Casimir inequalities for a spin-1 Heisenberg strip with three sites, one triangle and three squares per cell

Each cell n ∈ ℤ has spins aₙ, bₙ and cₙ of length 1 (ħ = 1), and

H = Σₙ [aₙ·bₙ + aₙ·cₙ + aₙ·aₙ₊₁ + 2 bₙ·cₙ + cₙ·bₙ₊₁ + cₙ·aₙ₊₂].

Bound the ground-state energy per cell, e, in exact rationals by adding angular momenta.

Bounds and percentage ranges are rounded outwards (lower ends down, upper ends up), but a fraction's decimal after ≈ is rounded to the nearest. The gap and percentages come from the printed bounds.

Averaged over n, let x = ⟨aₙ·bₙ⟩, y = ⟨aₙ·cₙ⟩, z = ⟨aₙ·aₙ₊₁⟩, u = ⟨bₙ·cₙ⟩, v = ⟨cₙ·bₙ₊₁⟩ and w = ⟨cₙ·aₙ₊₂⟩, so that e = x + y + z + 2u + v + w. A block here is two groups of spins, with one coupling inside each and one between them. The pairs in a group of total length A add up to [A(A + 1) − Σs(s + 1)]/2, and groups of lengths A ≥ B have a scalar product in [−B(A + 1), AB]. A block's lowest level is a linear inequality on the means, and a linear program combines these.

Single bonds give x ≥ −2, y ≥ −2, z ≥ −2, u ≥ −2, v ≥ −2 and w ≥ −2, so e ≥ −2 − 2 − 2 − 4 − 2 − 2 = −14.

Blocks of three spins:
- With b₁ + c₁ of length 0, 1 or 2, a₁·(b₁ + c₁) + 2 b₁·c₁ is at least 0 − 4 = −4, −2 − 2 = −4 or −3 + 2 = −1, so x + y + 2u ≥ −4 (the last optimum had −8).
- a₂·(a₁ + a₃) ≥ −1×(2 + 1), so z ≥ −3/2 (was −2).
- c₁·(b₂ + a₃) ≥ −1×(2 + 1), so v + w ≥ −3 (was −4).
Then e = (x + y + 2u) + z + (v + w) ≥ −4 − 3/2 − 3 = −17/2 = −8.5. An optimal point is x = −1, y = −1, z = −3/2, u = −1, v = −2, w = −1. Such blocks of four, five or six gain nothing in x, y, z, u, v and w alone.

Bring in the uncoupled p = ⟨cₙ·aₙ₊₁⟩ and q = ⟨bₙ·aₙ₊₁⟩, which must cancel in the end:
- With a₂ + b₂ + a₃ of length 0, 1, 2 or 3, 2 (c₁ + c₂)·(a₂ + b₂ + a₃) + 3 (a₂·b₂ + a₂·a₃ + b₂·a₃) is at least 0 − 9 = −9, −6 − 6 = −12, −12 + 0 = −12 or −16 + 9 = −7, so 3x + 2y + 3z + 2u + 2v + 2w + 4p + 3q ≥ −12.
- With b₁ + c₁ + a₂ of length 0, 1, 2 or 3, 2 a₁·(b₁ + c₁ + a₂) + b₁·c₁ + b₁·a₂ + c₁·a₂ is at least 0 − 3 = −3, −4 − 2 = −6, −6 + 0 = −6 or −8 + 3 = −5, so 2x + 2y + 2z + u + p + q ≥ −6.
- With a₁ + b₁ of length 0, 1 or 2, 2 c₁·(a₁ + b₁) + a₁·b₁ is at least 0 − 2 = −2, −4 − 1 = −5 or −6 + 1 = −5, so x + 2y + 2u ≥ −5.
- With c₁ + a₂ + b₂ of length 0, 1, 2 or 3, 2 a₃·(c₁ + a₂ + b₂) + c₁·a₂ + c₁·b₂ + a₂·b₂ is at least 0 − 3 = −3, −4 − 2 = −6, −6 + 0 = −6 or −8 + 3 = −5, so x + 2z + v + 2w + p + 2q ≥ −6.
- With c₁ + b₂ of length 0, 1 or 2, −a₂·(c₁ + b₂) + c₁·b₂ is at least 0 − 2 = −2, −1 − 1 = −2 or −2 + 1 = −1, so −x + v − p ≥ −2.
- a₃·(c₁ + a₂ + c₃ + a₄) ≥ −1×(4 + 1), so y + 2z + w ≥ −5.
- With b₁ + c₁ of length 0, 1 or 2, −a₂·(b₁ + c₁) + b₁·c₁ is at least 0 − 2 = −2, −1 − 1 = −2 or −2 + 1 = −1, so u − p − q ≥ −2.
- With b₂ + a₃ of length 0, 1 or 2, 2 c₁·(b₂ + a₃) + b₂·a₃ is at least 0 − 2 = −2, −4 − 1 = −5 or −6 + 1 = −5, so 2v + 2w + q ≥ −5.
Then e = (3/11)(3x + 2y + 3z + 2u + 2v + 2w + 4p + 3q) + (1/44)(2x + 2y + 2z + u + p + q) + (2/11)(x + 2y + 2u) + (1/44)(x + 2z + v + 2w + p + 2q) + (3/44)(−x + v − p) + (1/22)(y + 2z + w) + (47/44)(u − p − q) + (2/11)(2v + 2w + q) ≥ −36/11 − 3/22 − 10/11 − 3/22 − 3/22 − 5/22 − 47/22 − 10/11 = −173/22 ≈ −7.8636. An optimal point is x = −1/11, y = −23/22, z = −16/11, u = −31/22, v = −31/22, w = −23/22, p = 15/22, q = −1/11.

Bring in the uncoupled r = ⟨bₙ·bₙ₊₁⟩ and t = ⟨bₙ·aₙ₊₂⟩, which must cancel in the end:
- With a₁ + c₁ of length 0, 1 or 2, (a₁ + c₁)·(b₁ + a₂) + 3 a₁·c₁ is at least 0 − 6 = −6, −3 − 3 = −6 or −6 + 3 = −3, so x + 3y + z + u + p ≥ −6.
- With a₁ + c₁ and b₁ + a₂ of lengths (0, 0), (0, 1), (0, 2), (1, 0), (1, 1), (1, 2), (2, 0), (2, 1) or (2, 2), 2 (a₁ + c₁)·(b₁ + a₂) + 3 a₁·c₁ + b₁·a₂ is at least −8, −7, −5, −5, −8, −8, 1, −4 or −8, so 2x + 3y + 2z + 2u + 2p + q ≥ −8.
- With a₂ + b₂ + a₃ of length 0, 1, 2 or 3, −2 b₁·(a₂ + b₂ + a₃) + a₂·b₂ + a₂·a₃ + b₂·a₃ is at least 0 − 3 = −3, −2 − 2 = −4, −4 + 0 = −4 or −6 + 3 = −3, so x + z − q − 2r − 2t ≥ −4.
- With a₂ + b₂ of length 0, 1 or 2, −2 b₁·(a₂ + b₂) + a₂·b₂ is at least 0 − 2 = −2, −2 − 1 = −3 or −4 + 1 = −3, so x − 2q − 2r ≥ −3.
- With a₂ + a₃ of length 0, 1 or 2, −b₁·(a₂ + a₃) + a₂·a₃ is at least 0 − 2 = −2, −1 − 1 = −2 or −2 + 1 = −1, so z − q − t ≥ −2.
- With b₁ + b₂ + a₃ of length 0, 1, 2 or 3, 3 c₁·(b₁ + b₂ + a₃) + b₁·b₂ + b₁·a₃ + b₂·a₃ is at least 0 − 3 = −3, −6 − 2 = −8, −9 + 0 = −9 or −12 + 3 = −9, so 3u + 3v + 3w + q + r + t ≥ −9.
Then e = (1/21)(x + 3y + z + u + p) + (1/3)(2x + 2y + 2z + u + p + q) + (1/21)(2x + 3y + 2z + 2u + 2p + q) + (1/42)(x + 2y + 2u) + (1/7)(x + z − q − 2r − 2t) + (1/42)(x − 2q − 2r) + (1/21)(z − q − t) + (1/3)(3u + 3v + 3w + q + r + t) + (10/21)(u − p − q) ≥ −2/7 − 2 − 8/21 − 5/42 − 4/7 − 1/14 − 2/21 − 3 − 20/21 = −157/21 ≈ −7.4762. An optimal point is x = −3/7, y = −8/7, z = −9/7, u = −8/7, v = −25/21, w = −8/7, p = 2/7, q = 4/7, r = 5/7, t = 1/7.

All two-group blocks of up to six among nine consecutive spins (ordered a₁, b₁, c₁, a₂, …), with 24 unknowns, give e ≥ −7.0216 from 21 inequalities, a separate certificate that is not printed. The uncoupled p, q, r and t were picked with hindsight, by trying subsets of the means in this program's certificate.

From above, take products of blocks in which two groups at full length are coupled to their least total spin. The projection theorem gives the moments, and a bond between blocks has their product. Periods of 1, 2 and 3 cells were searched.
- Single spins, repeated every two cells: point a₁, c₁, c₂ up and b₁, a₂, b₂ down. Then x = (−1 + 1)/2 = 0, y = (1 − 1)/2 = 0, z = −1, u = −1, v = −1 and w = (1 − 1)/2 = 0, so e ≤ −4.
- Pairs, repeated every two cells: couple b₁ with c₁ to a singlet, so that ⟨b₁·c₁⟩ = −2; likewise b₂ with c₂; point a₁ up and a₂ down. Then x = 0, y = 0, z = −1, u = −2, v = 0 and w = 0, so e ≤ −5.
- Up to four spins: nothing lower was found.

Numerically, locally translation-invariant density matrices on 7 spins certify e ≥ −6.621 (0.7 s for the best cluster tried), and a matrix-product state of bond dimension 32 certifies e ≤ −6.247 (2 s). The gap between the rational bounds −7.0216 (from all two-group blocks) and −5 is 2.02, about 32% of |e| ≈ 6.247. By the numerical bounds, the rational lower bound's own error is 19 to 39% of that gap.

The matrix-product state has x = −0.248, y = −0.428, z = −1.232, u = −1.343, v = −1.071, w = −0.582, p = 0.351, q = 0.195, r = 0.621 and t = 0.044 (uncertified). Its excess over −157/21, which includes its own error, is the sum of each inequality's slack times its multiplier:

inequality | slack | multiplier | product
x + 3y + z + u + p ≥ −6 | 2.244 | 1/21 | 0.107
2x + 2y + 2z + u + p + q ≥ −6 | 1.387 | 1/3 | 0.462
2x + 3y + 2z + 2u + 2p + q ≥ −8 | 1.967 | 1/21 | 0.094
x + 2y + 2u ≥ −5 | 1.210 | 1/42 | 0.029
x + z − q − 2r − 2t ≥ −4 | 0.995 | 1/7 | 0.142
x − 2q − 2r ≥ −3 | 1.120 | 1/42 | 0.027
z − q − t ≥ −2 | 0.529 | 1/21 | 0.025
3u + 3v + 3w + q + r + t ≥ −9 | 0.872 | 1/3 | 0.291
u − p − q ≥ −2 | 0.111 | 10/21 | 0.053

These products, from the rounded means, add up to 1.230.

With coupling J on the x, y, z, v and w bonds, e = Jx + Jy + Jz + 2u + Jv + Jw. Keep to coupled pairs. Other blocks then matter too:
- c₁·(b₁ + b₂) ≥ −1×(2 + 1), so u + v ≥ −3.
- c₁·(b₁ + a₃) ≥ −1×(2 + 1), so u + w ≥ −3.
- c₁·(b₁ + b₂ + a₃) ≥ −1×(3 + 1), so u + v + w ≥ −4.
- With b₁ + c₁ of length 0, 1 or 2, 2 a₁·(b₁ + c₁) + b₁·c₁ is at least 0 − 2 = −2, −4 − 1 = −5 or −6 + 1 = −5, so 2x + 2y + u ≥ −5.
- b₂·(c₁ + a₂) ≥ −1×(2 + 1), so x + v ≥ −3.

J | optimal x, y, z, u, v, w | e ≥
0 to 2/3 | 1, −1, −3/2, −2, −1, −1 | −4 − (7/2)J
2/3 to 8 | −1, −1, −3/2, −1, −2, −1 | −2 − (13/2)J